Certifying the spin gap of isobenzofuran in the Pariser–Parr–Pople model

The molecule is C₈H₆O, with the SMILES c1ccc2cocc2c1. Its nine heavy atoms, numbered in that order, have one π orbital each, and the 10 bonds are 1–2–…–9, 1–9 and 4–8. The Hamiltonian is H = −t Σ hᵢⱼ + Σ εᵢnᵢ + U Σ nᵢ↑nᵢ↓ + Σ Vᵢⱼ(nᵢ − zᵢ)(nⱼ − zⱼ), where hᵢⱼ = Σσ (c†ᵢσ cⱼσ + h.c.) hops along a bond. Here t = 2.4 eV and U = 11.13 eV. The site energy εᵢ is −12 eV on oxygen 6, and 0 elsewhere. The core charge zᵢ is 2 on atom 6, and 1 elsewhere. The geometry is idealized as flat, with bonds of 1.4 Å and regular rings. The last sum has each pair of atoms once. At r Å apart, Vᵢⱼ is the Mataga–Nishimoto form U/(1 + Ur/14.4) rounded to 0.01 eV, which at the shortest distances gives 5.35 eV at 1.40 Å, 4.05 eV at 2.265 Å and 3.87 eV at 2.425 Å.

For 10 π electrons in this finite lattice model, E(S) is the lowest energy with total spin S. Which spin lies lowest, and by how much?

Bounds are rounded outwards (lower ones down, upper ones up). Gaps and percentages come from the rounded numbers.

The Hückel levels are −12.932, −5.140, −2.964, −2.864, −0.708, 1.196, 3.040, 3.108 and 5.264 eV, so 10 free electrons close a shell below a gap of 1.904 eV. Atom by atom, the frontier orbitals are (0.26, −0.26, −0.34, 0.16, 0.54, 0, −0.54, −0.16, 0.34) at −0.708 eV and (0.27, 0.27, −0.40, −0.07, 0.50, −0.18, 0.50, −0.07, −0.40) at 1.196 eV. The table has the first four of the five possible spins.

S | multiplets | free electrons | E(S) ≤ (Lanczos vector)
0 | 5,292 | −49.22 | −29.506
1 | 7,560 | −47.31 | −27.997
2 | 2,700 | −41.41 | −24.529
3 | 315 | −35.34 | −20.391

The trial states suggest Δ = E(1) − E(0) ≈ 1.509 eV, but a positive lower bound on Δ needs a lower bound on E(1) above −29.506 eV. We minimize ⟨H⟩ over moments for which ⟨A†B⟩ is a positive semidefinite matrix, and verify the dual solution in interval arithmetic. The sector enters as ⟨A†Z⟩ = 0 for Z = Σnᵢ − 10 and the total Sᶻ − S and S⁺, which annihilate a multiplet's top state. Moments are averaged over the symmetry (1↔2, 3↔9, 4↔8, 5↔7). Rung 0 draws A and B from 1, cᵢσ, nᵢ, nᵢ↑nᵢ↓, cᵢ↑cᵢ↓ and the spins Sᵢ, and each later rung adds a family, all together with adjoints, spin-rotated images and i ↔ j.

rung | added | moments | seconds | E(0) ≥ | E(1) ≥ | Δ ≥ | Δ ≤
0 | – | 146 and 263 | 0.3 | −38.998 | −36.736 | −7.230 | 11.001
1 | nᵢ↓cᵢ↑ on the 9 atoms | 202 and 375 | 0.4 | −32.290 | −30.717 | −1.211 | 4.293
2 | c†c and cc on all 36 pairs (the D, Q and G conditions) | 1110 and 2811 | 63 | −29.886 | −28.310 | 1.196 | 1.889
3 | Sᶻᵢcⱼ↑ + S⁻ᵢcⱼ↓ on the 10 bonds | 1267 and 3125 | 67 | −29.857 | −28.294 | 1.212 | 1.860
4 | nᵢcⱼ↑ on the 10 bonds | 1565 and 3734 | 84 | −29.815 | −28.274 | 1.232 | 1.818

Rung 2 is the first to prove Δ > 0, and the last bracket is 39% as wide as the expected gap. For the other spins, rung 1 without the condition on S⁺ gives E(S) ≥ −26.950 eV for all S ≥ 2. So the ground state is a singlet, and these bounds put every other spin at least 1.232 eV higher. The differences of each rung's two lower bounds, 1.573, 1.576, 1.563 and 1.541 eV from rung 1 on, are only estimates. At rung 1, a rotation-invariant mixture with only ⟨S²⟩ ≥ 2 has 202 moments and gives E(1) ≥ −32.290 eV, a loss of 1.573 eV. Keeping Sᶻ = 1 but dropping the condition on S⁺ gives −30.717 eV, with no loss at these digits.

Some uncertified moments at rung 4, beside the symmetry-averaged trial states', are:

moment | S = 0, optimum | S = 0, trial | S = 1, optimum | S = 1, trial
⟨Sᶻ₁⟩ | 0.000 | 0.000 | 0.055 | 0.050
⟨Sᶻ₃⟩ | 0.000 | 0.000 | 0.159 | 0.167
⟨Sᶻ₄⟩ | 0.000 | 0.000 | −0.032 | −0.035
⟨Sᶻ₅⟩ | 0.000 | 0.000 | 0.293 | 0.294
⟨Sᶻ₆⟩ | 0.000 | 0.000 | 0.051 | 0.049
⟨h₁₂⟩ | 1.024 | 0.999 | 1.285 | 1.322
⟨h₁₉⟩ | 1.361 | 1.400 | 0.986 | 0.968
⟨h₃₄⟩ | 0.927 | 0.886 | 1.076 | 1.095
⟨h₄₅⟩ | 1.213 | 1.249 | 0.974 | 0.996
⟨h₄₈⟩ | 0.899 | 0.928 | 0.911 | 0.892
⟨h₅₆⟩ | 0.829 | 0.824 | 0.582 | 0.575
electrons per orbital at −0.708 | 1.779 | 1.797 | 1.069 | 1.067
electrons per orbital at 1.196 | 0.256 | 0.236 | 0.943 | 0.946
electrons per orbital at 3.040 | 0.120 | 0.116 | 0.174 | 0.160
electrons per orbital at 3.108 | 0.113 | 0.097 | 0.141 | 0.133